Weighted clusters for the spin-1/2 Heisenberg model in a field on a bond-depleted body-centred cubic lattice, J = (0.3, 1, 0.8, 1), h = 1.5

Spins 1/2 sit on an infinite body-centred cubic lattice with 1/5 of its bonds removed. Its 3D cell has five sites (A1 to A4, B), and A2(−1,0,0) is A2 shifted by (−1,0,0) cells. Each cell's 16 bonds form four symmetry classes:
class 1, J₁ = 0.3: A1–A2, A1–A2(−1,0,0), A3–A4, A3–A4(1,0,0) (making chains)
class 2, J₂ = 1: A1–A3, A1–A4(0,−1,0), A2–A3(−1,0,−1), A2–A4(1,−1,−1) (making chains)
class 3, J₃ = 0.8: A1–A3(−1,0,0), A1–A4(1,−1,0), A2–A3(0,0,−1), A2–A4(0,−1,−1) (making chains)
class 4, J₄ = 1: A1–B(0,−1,0), A2–B, A3–B, A4–B(0,0,1) (making four-arm stars)
H = Σ J Sᵢ·Sⱼ − h Σ Sᶻᵢ counts each bond once, with h = 1.5 and ħ = 1. Bound the ground-state energy per site, e.

Bounds are rounded outwards (lower ones down, upper ones up), and the levels in the term-by-term sum down. Unless stated otherwise, gaps and percentages come from the printed numbers.

Let c₁, c₂, c₃, c₄ be the means of ⟨S·S⟩ over each class and m(A), m(B) those of ⟨Sᶻ⟩ over each letter's sites. Then e = 0.24 c₁ + 0.8 c₂ + 0.64 c₃ + 0.8 c₄ − 1.2 m(A) − 0.3 m(B). Let each bond take the field (15/52)|J| from an A site and 0.375 |J| from a B site. One bond splits by its total Sᶻ, with levels −0.225, 0.075, −3/260, 21/130 in class 1; −0.75, 0.25, −1/26, 7/13 in class 2; −0.6, 0.2, −2/65, 28/65 in class 3; −0.25 ± √(0.5² + (9/208)²), −17/208, 121/208 in class 4. Term by term, e ≥ −(4/5) × 0.225 − (4/5) × 0.75 − (4/5) × 0.6 − (4/5) × 0.7519 > −1.8616.

Any state bounds e from above. These repeat a unit along the given cell vectors, perhaps with commuting or disjoint gates on top, so that interval arithmetic can evaluate them on the infinite lattice.
optimized unit | repeated by | e ≤
ten unentangled spins | (1,0,0) (1,−1,1) (0,1,1) | −0.7359
ten spins with 32 commuting gates exp(−iθSᶻSᶻ), one a bond, in local axes | (1,0,0) (1,−1,1) (0,1,1) | −0.8339
one 12-site and one 8-site cluster | (2,0,0) (1,−1,1) (0,1,1) | −0.7957
two 10-site clusters joined by five 4-site gates | (2,0,0) (1,−1,1) (1,−1,−1) | −0.8325

For Anderson's cluster bound, spread one cell's total couplings, 1.2 for c₁, 4 for c₂, 3.2 for c₃, 4 for c₄, −6 for m(A) and −1.5 for m(B), over the matching terms in a cluster, to make an operator W. Averaged over its symmetry copies, ⟨W⟩ = 5e in the ground state, so e ≥ λ/5 for its lowest eigenvalue λ. The weights can be tuned, and other terms added with weights that cancel over equivalent places, since neither changes that average. These are five of 38 clusters tried with tuned weights, each the best trade-off of bound and simplicity in its size range, except IV, picked as a weaker contrast:
I, a square with three of its 16 neighbours: A1, A2, B, A3, A1(1,0,0), A4(1,−1,0), A2(1,0,1)
II, a square with five of its 16 neighbours: A1, A2, B, A3, A1(1,0,0), A4(1,−1,0), A2(0,0,1), A2(1,0,1), A4(0,−1,0)
III, a square with eight of its 16 neighbours: A1, A2, B, A3, A1(1,0,0), A4(1,−1,0), A2(0,0,1), A3(−1,0,0), A4, A1(0,1,0), A2(1,0,1), A4(0,−1,0)
IV, a square with eight of its 16 neighbours: A1, A3, A2(0,0,1), A4(1,−1,0), A1(1,0,0), A2(1,0,1), A3(−1,0,0), A4(0,−1,0), A2, A1(1,0,1), B, B(1,−1,1)
V, a square with nine of its 16 neighbours: A1, A2, B, A3, A1(1,0,0), A4(1,−1,0), A2(0,0,1), A3(−1,0,0), A4, A1(0,1,0), A2(1,0,1), A4(0,−1,0), A4(1,0,0)

The table has certified lower bounds on e, with the number of free weights in brackets. The gap is from a row's best bound to the best trial state's energy, relative to that energy's magnitude, 0.8339.
cluster | sites | bonds by class | equal weights | tuned weights | added pair terms | added three-site terms | gap | seconds
I | 7 | 2+3+3+2 | −1.1233 | −1.0236 (11) | −1.0124 (25) | −1.0094 (37) | 21% | 0.8
II | 9 | 2+5+5+2 | −1.0800 | −0.9726 (17) | −0.9617 (49) | −0.9559 (121) | 15% | 7
III | 12 | 4+7+6+3 | −1.0157 | −0.9284 (26) | −0.9096 (96) | not run | 9.1% | 26
IV | 12 | 4+6+6+4 | −1.0213 | −0.9575 (10) | −0.9398 (32) | −0.9377 (72) | 12% | 6
V | 13 | 5+7+7+3 | −1.0472 | −0.9205 (29) | not run | not run | 10% | 16
On III, tuned weights close 48% of the gap from −1.0157 and added pair terms 10%.

Number the sites of IV from 1 to 12. Each row's terms share its weight evenly.
for | terms | equal weight | mean in a ground state of that W | tuned weight
c₁ | 1–9, 3–10 | 0.6 | −0.234 | 0.74
c₁ | 5–9, 6–10 | 0.6 | −0.267 | 0.46
c₂ | 1–2, 3–4 | 4/3 | −0.322 | 1.92
c₂ | 1–8, 3–7 | 4/3 | −0.372 | 0.42
c₂ | 2–6, 4–5 | 4/3 | −0.337 | 1.66
c₃ | 1–4, 2–3 | 16/15 | −0.282 | 1.67
c₃ | 1–7, 3–8 | 16/15 | −0.323 | 0.27
c₃ | 2–5, 4–6 | 16/15 | −0.309 | 1.26
c₄ | 2–11, 4–12 | 2 | −0.340 | 2.86
c₄ | 9–11, 10–12 | 2 | −0.570 | 1.14
m(A) | 1, 3 | −1.2 | 0.032 | −1.24
m(A) | 2, 4 | −1.2 | −0.056 | −2.83
m(A) | 5, 6 | −1.2 | 0.246 | −0.79
m(A) | 7, 8 | −1.2 | 0.206 | −0.23
m(A) | 9, 10 | −1.2 | −0.049 | −0.91
m(B) | 11, 12 | −1.5 | 0.121 | −1.5
Equal weights let m(A) be −0.056 on site 2 but 0.246 on the equivalent site 5. Tuning gives these two terms the weights −1.4 and −0.40, and both means become 0.084 in a mixture of the tuned W's lowest states. For total Sᶻ = −1, 0, 1, 2, 3, W's lowest levels are −4.3641, −4.6869, −4.7874, −4.7859, −4.5997, and no other sector goes below the least of them. With these rounded weights, interval Cholesky factorization proves W ≥ −4.7874, so e ≥ −0.9575.

That optimum still tells apart operators that the lattice makes equivalent. Added terms equalize the sets (a), (b) and (c) in turn, each the best of up to four tried, using seven of the 22 further free weights.
set | added terms | mean just before its turn | weight
(a) | SˣSˣ + SʸSʸ on 1–3 | 0.204 | 0.49
(a) | SˣSˣ + SʸSʸ on 2–4 | 0.156 | −1.52
(a) | SˣSˣ + SʸSʸ on 5–6 | 0.229 | 0.72
(a) | SˣSˣ + SʸSʸ on 7–8 | 0.300 | 0.31
(b) | Sᶻ₁Sᶻ₃ | 0.045 | 0.43
(b) | Sᶻ₂Sᶻ₄ | 0.026 | −0.9
(b) | Sᶻ₅Sᶻ₆ | 0.051 | 0.45
(b) | Sᶻ₇Sᶻ₈ | 0.036 | 0.02
(c) | SˣSˣ + SʸSʸ on 1–5, 3–6 | 0.211 | 0.5
(c) | SˣSˣ + SʸSʸ on 2–7, 4–8 | 0.180 | −0.5
The 16 earlier weights are now 0.78, 0.42, 1.94, 0.41, 1.65, 1.62, 0.33, 1.25, 2.93, 1.07, −1.25, −2.98, −0.72, −0.21, −0.84, −1.5. With this rounding, W ≥ −4.7269, so e ≥ −0.9454, a gain of 0.0121. With unrounded weights, the three steps bring 68%, 20% and 12% of the gain. The table's −0.9398 comes from a separate certificate, with all 32 free weights tuned to seven decimals.

The best lower bound is the table's entry for III with added pair terms, whose certificate isn't printed. So −0.9096 ≤ e ≤ −0.8339, which is 0.0980 to 0.1737 below the unentangled state's −0.7359. Diagonalizing 15 sites with periods (2,0,1) (1,1,0) (1,0,−1) gives an uncertified −0.6998, which the upper bound rules out for the infinite lattice.
uncertified mean | optimum of cluster III | best trial state | difference × coefficient in e
c₁ | −0.2609 | −0.2086 | 0.0126
c₂ | −0.3152 | −0.2782 | 0.0296
c₃ | −0.2845 | −0.2548 | 0.0190
c₄ | −0.3226 | −0.2618 | 0.0486
m(A) | 0.0929 | 0.1134 | −0.0246
m(B) | 0.1438 | 0.1755 | −0.0095
The last column adds up to 0.0757, which is cluster III's gap.

Retuning cluster III, without added terms, at other values of h gives these bounds, beside some of its uncertified means:
h | e ≥ | m(A) | m(B)
0 | −0.8475 | 0.00 | 0.00
0.5 | −0.8559 | 0.03 | 0.04
1 | −0.8826 | 0.07 | 0.08
2 | −0.9958 | 0.15 | 0.19
2.5 | −1.0831 | 0.18 | 0.24
3.5 | −1.3257 | 0.27 | 0.34
Used as a trial state at another h, the original ground state has energy e + (−0.8 m(A) − 0.2 m(B))(h − 1.5), which can't be below that row's bound. Since e ≤ −0.8339, h = 3.5 gives 0.8 m(A) + 0.2 m(B) ≤ (−1.3257 + 0.8339)/(−2) ≤ 0.246 and h = 0 gives 0.8 m(A) + 0.2 m(B) ≥ (−0.8475 + 0.8339)/1.5 ≥ −0.010.